Stark shift of 1,2-dimethylimidazole at 15 kV/cm

Treat 1,2-dimethylimidazole (SMILES Cc1nccn1C) as a rigid rotor with principal axes a, b and c, ignoring nuclear spin. Its calculated dipole (B3LYP/def2-SVPD) is 2.81 D along the a axis and 2.84 D along the b axis. With no angular momentum about the field, a state is a function of the field's direction n = (x, y, z) in the frame (a, b, c). In GHz, with its rounded rotational constants, a coupling of 0.5034 per D·kV/cm and L = −i n×∇ on the unit sphere,

H = 3.88 L_x² + 3.31 L_y² + 1.83 L_z² − 21.2x − 21.4y.

Bound its lowest eigenvalue E, and how well 15 kV/cm orients the dipole. All claims are about this model, not about experiment.

Bounds, including derived ones and any figure marked "at least", are rounded outwards (lower ones down, upper ones up), and the field term's minimum is rounded down. Gaps and percentages come from the printed bounds.

The field term alone gives E ≥ −30.1231. To use the kinetic energy, take Barta's bound E ≥ min Hψ/ψ with ψ = exp(k·n). The linear part of this local energy is (5.14k_x − 21.2)x + (5.71k_y − 21.4)y, when k_z = 0, and the rest is −3.88(n×k)_x² − 3.31(n×k)_y² − 1.83(n×k)_z². Cancelling the linear part, with k ≈ (4.12, 3.75, 0), proves E ≥ −110.9, worse than before. The better choice k = (1.3, 1.3, 0) has

Hψ/ψ ≈ −14.518x − 13.977y − 3.093x² + 6.185xy − 3.093y² − 12.151z².

Add 12.16(x² + y² + z² − 1), which is zero, and complete the squares:

9.067(x + 0.3411y − 0.8006)² + 8.012(y − 0.5632)² + 0.0089z² − 20.513.

Done in exact fractions, this gives E ≥ −20.52.

From above, k = (1.7, 1.6, 0) has |⟨n⟩| = coth 2|k| − 1/(2|k|) = 0.786000, with |k| = 2.33452, and energy (0.786000/2.33452)(2.57·1.7² + 2.855·1.6² − 21.2·1.7 − 21.4·1.6). Hence E ≤ −18.70.

For a convergent ladder, keep the spherical harmonics up to J, and within the rest replace the field term by its minimum, about −30.1231. That lowers H and leaves only shell J + 1 coupled; higher shells lie above 1.83(J + 2)(J + 3) − 30.1231. At J = 0 the coupled levels solve E = −21.2²/[3(−24.98 − E)] − 21.4²/[3(−24.41 − E)], the rest of shell 1 lies at −22.93, and the bound is the least of all these.

J | lower | Ritz (upper) | gap/|E| | time
0 | −34 | 0 | 181% | 5 ms
1 | −27 | −14 | 69% | 4 ms
2 | −19.9 | −18.2 | 9.0% | 5 ms
3 | −18.843 | −18.755 | 0.47% | 6 ms
4 | −18.8022 | −18.7991 | 0.016% | 9 ms
5 | −18.801122 | −18.801056 | 0.00035% | 8 ms
6 | −18.801104 | −18.801102 | 1.1×10⁻⁵% | 10 ms

So the exponentials miss E by 9.1% from below and 0.54% from above, and the ladder passes them at J = 2 and J = 3. Second-order perturbation theory, −(21.2²/5.14 + 21.4²/5.71)/3 = −55.9, is too low by at least 37. Harmonic libration about the field, with quanta 10.50 and 14.72, gives half their sum less 30.1231, or −17.51, too high by at least 1.2. Taken alone, the dipole along a gives [−12.125, −12.124] and the dipole along b gives [−11.882, −11.881]; their sum is too low by at least 5.2.

E is concave in the field, and its slope against the relative field is −√(21.2² + 21.4²)⟨cos⟩, for the angle between dipole and field. At 14.85 and 15.15 kV/cm it is at least −18.56355 and −19.03899, against at most −18.8011 midway. So (−18.56355 + 18.8011)/0.01 ≤ √(21.2² + 21.4²)⟨cos⟩ ≤ (−18.8011 + 19.03899)/0.01, and for 1,2-dimethylimidazole ⟨cos⟩ lies in [0.7885, 0.7898]. The last Ritz state has ⟨n⟩ = (0.567, 0.549, 0), uncertified, for a dipole along (0.704, 0.71, 0). The next eigenvalue of this H, 5.14 above E without a field, lies in [−6.984336, −6.984314] by the last row's matrices, which is 11.8167 to 11.8168 above it.

Gaps and ratios use the printed bounds unless stated. Intermediate decimals and uncertified values are each rounded from full precision. The comparisons with E use the table's best bounds, which are tighter than the worked exponentials'.